Ground-state phase diagram of the hard-core lattice gas on the maple-leaf lattice

The infinite maple-leaf lattice consists of the integer points (x, y) with x + 3y not divisible by 7, with metric R² = x² + xy + y². Each site has an occupation n = 0 or 1, and H = Σ V nᵢnⱼ − Σ μ nᵢ, counting each pair once, with couplings labelled by symmetry class. No two particles may form a pair of class 1, 1′ or 1″.

class | R² | example | pairs per site
1 | 1 | (1,0) to (2,0) | 1
1′ | 1 | (1,0) to (0,1) | 1
1″ | 1 | (0,1) to (1,1) | 1/2
2 | 3 | (−1,0) to (0,1) | 1
2′ | 3 | (2,0) to (0,1) | 1
2″ | 3 | (1,0) to (0,2) | 1/2

Bound the ground-state energy per site, E₀, for all real V₂, V₂′, V₂″ and μ.

With spatial averages θ = ⟨n⟩ and P = ⟨nᵢnⱼ⟩, the energy per site is E = −μθ + V₂P₂ + V₂′P₂′ + (1/2)V₂″P₂″. An inequality that holds in every state of a small cluster can be averaged over all the cluster's symmetry images. That makes it a linear constraint on these moments in any configuration, periodic or not. Below, a, b, c, … are the values on a cluster's sites, in order, and brackets give the classes of their pairs.

On the equilateral triangle a (1,0), b (2,1), c (0,2) [bc in class 2; ab in 2′; ac in 2″], the integer N = a−b+c has ⟨N⟩ = θ and ⟨N²⟩ = 3θ − 2P₂ − 2P₂′ + 2P₂″, so N(N−1) ≥ 0 gives L₁ = θ − P₂ − P₂′ + P₂″ ≥ 0.
On the sites of L₁, (a+b−c)(a+b−c−1) ≥ 0 gives L₂ = θ − P₂ + P₂′ − P₂″ ≥ 0.
On the sites of L₁, (b+c−a)(b+c−a−1) ≥ 0 gives L₃ = θ + P₂ − P₂′ − P₂″ ≥ 0.
On the rhombus a (1,0), b (0,1), c (1,1), d (0,2) [ab, ac, bc, bd, cd excluded; ad in 2″], N = a+b+c+d has ⟨N⟩ = 4θ and ⟨N²⟩ = 4θ + 2P₂″, so (N−1)(N−2) ≥ 0 gives L₄ = 1 − 4θ + P₂″ ≥ 0.
On the rhombus a (1,0), b (2,0), c (0,1), d (1,1) [ab, ac, ad, bd, cd excluded; bc in 2′], N = a+b+c+d has ⟨N⟩ = 4θ and ⟨N²⟩ = 4θ + 2P₂′, so (N−1)(N−2) ≥ 0 gives L₅ = 1 − 4θ + P₂′ ≥ 0.
On a (1,0), b (2,0), c (0,1), d (1,1), e (2,1), f (0,2) [ab, ac, ad, bd, be, cd, cf, de, df excluded; ef in 2; bc in 2′; af in 2″], L₆ = ⟨f(1−b)(1−e) + (1−a)(1−b)(1−c)(1−d)(1−f)⟩ = 1 − 4θ − P₂ + P₂′ + P₂″ ≥ 0.
On a (1,0), b (2,0), c (0,1), d (1,1), e (2,1), f (0,2) [ab, ac, ad, bd, be, cd, cf, de, df excluded; ef in 2; ae, bc in 2′], L₇ = ⟨e(1−c)(1−f) + (1−a)(1−b)(1−c)(1−d)(1−e)⟩ = 1 − 4θ − P₂ + 2P₂′ ≥ 0.
On (0,1), (2,1), (0,2) [ac excluded; bc in 2; ab in a further class 3′, with R² = 4], (a−b+c)(a−b+c−1) ≥ 0 gives θ − P₂ − P₃′ ≥ 0. On a (2,−1), b (1,0), c (2,0), d (0,1), e (1,1), f (2,1) [ab, ac, bc, bd, be, ce, cf, de, ef excluded; ae, bf, cd in 2′; ad, af, df in 3′], N = a+b+c+d+e+f has ⟨N⟩ = 6θ and ⟨N²⟩ = 6θ + 6P₂′ + 6P₃′, so (N−1)(N−2) ≥ 0 gives 1 − 6θ + 3P₂′ + 3P₃′ ≥ 0. Adding these two with weights 3 and 1 cancels P₃′ and leaves L₈ = 1 − 3θ − 3P₂ + 3P₂′ ≥ 0.
On a (2,−1), b (1,0), c (2,0), d (0,1), e (1,1), f (2,1), g (0,2), add these lines, whose means follow the arrows:
  2f − (a + b + c + d + e) → −3θ
  −3fg → −3P₂
  ae + cd − 2bf → 0, in class 2′
  3bg → 3P₂″
  ad + af − 2df → 0, in class 3′
Over 21 allowed states the least sum is −1, so L₉ = 1 − 3θ − 3P₂ + 3P₂″ ≥ 0.
On a (1,0), b (2,0), c (0,1), d (1,1), e (2,1), f (0,2), g (2,2), k (0,3), l (1,3), add:
  2f − (k + l) − 2e − 3(a + b + c) − 4d → −15θ
  dk + el + fl + gk − ef → 3P₂
  3(ae + bc) → 6P₂′
  −3af → −3P₂″
  2ck − 2bf → 0, in a further class 3, with R² = 4
  ce − bg → 0, in class 3′
  dl − ek → 0, in a further class 3″, with R² = 4
Over 52 allowed states the least sum is −4, so L₁₀ = 4 − 15θ + 3P₂ + 6P₂′ − 3P₂″ ≥ 0.
On a (0,−2), b (1,−2), c (2,−2), d (−1,−1), e (0,−1), f (1,−1), g (2,−1), k (−2,0), l (−1,0), m (1,0), o (2,0), p (−2,1), r (−1,1), s (0,1), t (1,1), u (−2,2), v (−1,2), w (0,2), add:
  −(e + f + l + m + r + s) − 2(a + b + c + d + g + k + o + p + t + u + v + w) → −30θ
  −(em + er + fl + fs + ls + mr) → −6P₂
  3(af + cm + ek + lu + os + rw) + bd + bg + dp + gt + pv + tv → 24P₂′
  −(al + ce + fo + kr + mw + su) → −6P₂″
  ac + ak + co + ku + ow + uw − (bl + dr + eg + ft + mv + ps) → 0, in class 3
Over 1,103 allowed states the least sum is −8, so L₁₁ = 4 − 15θ − 3P₂ + 12P₂′ − 3P₂″ ≥ 0.

These, with the obvious P₂ ≥ 0, P₂′ ≥ 0 and P₂″ ≥ 0, enclose a polytope with 14 vertices. As E is linear, its least value at a vertex bounds E₀ from below.

vertex | k with Lₖ = 0 | θ | P₂ | P₂′ | P₂″ | E
I | 1, 2, 3 | 0 | 0 | 0 | 0 | 0
II | 1, 4, 9 | 1/4 | 1/12 | 1/6 | 0 | (V₂ + 2V₂′ − 3μ)/12
III | 4, 6, 9 | 1/4 | 1/12 | 1/12 | 0 | (V₂ + V₂′ − 3μ)/12
IV | 1, 2, 3, 4, 5, 6, 7, 8, 9 | 1/3 | 1/3 | 1/3 | 1/3 | (2V₂ + 2V₂′ + V₂″ − 2μ)/6
V | 2, 7, 8, 11 | 2/9 | 1/9 | 0 | 1/9 | (2V₂ + V₂″ − 4μ)/18
VI | 2, 3, 10, 11 | 2/9 | 0 | 0 | 2/9 | (V₂″ − 2μ)/9
VII | 1, 2, 8, 9 | 1/6 | 1/6 | 0 | 0 | (V₂ − μ)/6
VIII | 1, 3, 4 | 1/4 | 0 | 1/4 | 0 | (V₂′ − μ)/4
IX | 5, 7, 10, 11 | 1/4 | 0 | 0 | 1/12 | (V₂″ − 6μ)/24
X | 4, 5, 6, 7 | 1/4 | 0 | 0 | 0 | −μ/4
XI | 2, 3, 5, 7, 10, 11 | 5/18 | 1/9 | 1/9 | 5/18 | (4V₂ + 4V₂′ + 5V₂″ − 10μ)/36
XII | 3, 5, 10 | 5/18 | 0 | 1/9 | 1/6 | (4V₂′ + 3V₂″ − 10μ)/36
XIII | 3, 4, 5 | 2/7 | 0 | 1/7 | 1/7 | (2V₂′ + V₂″ − 4μ)/14
XIV | 6, 7, 8, 9 | 2/9 | 1/9 | 0 | 0 | (V₂ − 2μ)/9

Periodic structures realize these:
I: the empty lattice.
II: particles only where 2x − y ≡ 1, 5, 10 mod 14 (12-site cell).
III: particles only where 2x − y ≡ 1, 5, 11 mod 14 (12-site cell).
IV: particles only where x − y ≡ 0 mod 3 (18-site cell).
V: particles only where 2x − y ≡ 1, 6, 10, 18 mod 21 (18-site cell).
VI: particles only where 2x − y ≡ 1, 6, 12, 16 mod 21 (18-site cell).
VII: particles only where x − 4y ≡ 1, 4, 16 mod 21 (18-site cell).
VIII: particles only at (0,−1), (2,0), (0,1), (3,1), (5,1), (0,4), with periods (6,−2), (2,4) (24-site cell).
IX: particles only where 4x + 5y ≡ 1, 9, 11, 17, 19, 27 mod 28 (24-site cell).
X: particles only at (0,−1), (2,−1), (0,1), (2,1), (0,3), (0,5), with periods (6,−2), (2,4) (24-site cell).
XI: particles only where 3x − 5y ≡ 1, 3, 5, 16, 18, 20, 22, 31, 32, 41 mod 42 (36-site cell).
XII: particles only where 4x + 5y ≡ 1, 3, 9, 11, 17, 19, 25, 27, 34, 36 mod 42 (36-site cell).
XIII: particles only at (2,−2), (4,−2), (−2,−1), (0,−1), (2,0), (−2,1), (0,1), (3,1), (−1,3), (2,3), (4,3), (0,4), with periods (7,0), (0,7) (42-site cell).
XIV: particles only at (1,−3), (1,−1), (4,−1), (−5,0), (−1,0), (0,1), (2,1), (6,1), (−3,2), (2,3), (−1,4), (0,5), with periods (9,−3), (3,6) (54-site cell).

As all 14 are realized, the bound is always exact. A realized vertex is a ground state wherever no adjacent vertex (in brackets) is lower, for example:
XII: V₂″ + 2μ ≥ 4V₂′ (VI), 2μ ≥ 8V₂′ + 3V₂″ (IX), 2V₂ + V₂″ ≥ 0 (XI), 8V₂′ ≥ 3V₂″ + 2μ (XIII).
XIII: 7V₂ + 4V₂′ + 2V₂″ ≥ μ (IV), 3V₂′ + μ ≥ 2V₂″ (VIII), μ ≥ 4V₂′ + 2V₂″ (X), 3V₂″ + 2μ ≥ 8V₂′ (XII).
XIV: 3V₂′ ≥ V₂ + μ (III), 4V₂ + 6V₂′ + 3V₂″ ≥ 2μ (IV), V₂″ ≥ 0 (V), V₂ + μ ≥ 0 (VII), 4V₂ + μ ≤ 0 (X).

The last table starts from the box in which each moment has its own range, and admits the Lₖ by cluster size. It counts the region's vertices and those that a structure realizes. The searches whose results were kept took 0.6 s, with candidate clusters and inequalities already listed.

inequalities | vertices | realized | relative volume
none | 16 | 1 | 1690
up to 3 sites | 6 | 1 | 211
up to 4 sites | 7 | 5 | 1.15
up to 6 sites | 11 | 8 | 1.03
up to 7 sites | 11 | 10 | 1.01
up to 9 sites | 15 | 14 | 1.002
up to 18 sites | 14 | 14 | 1.000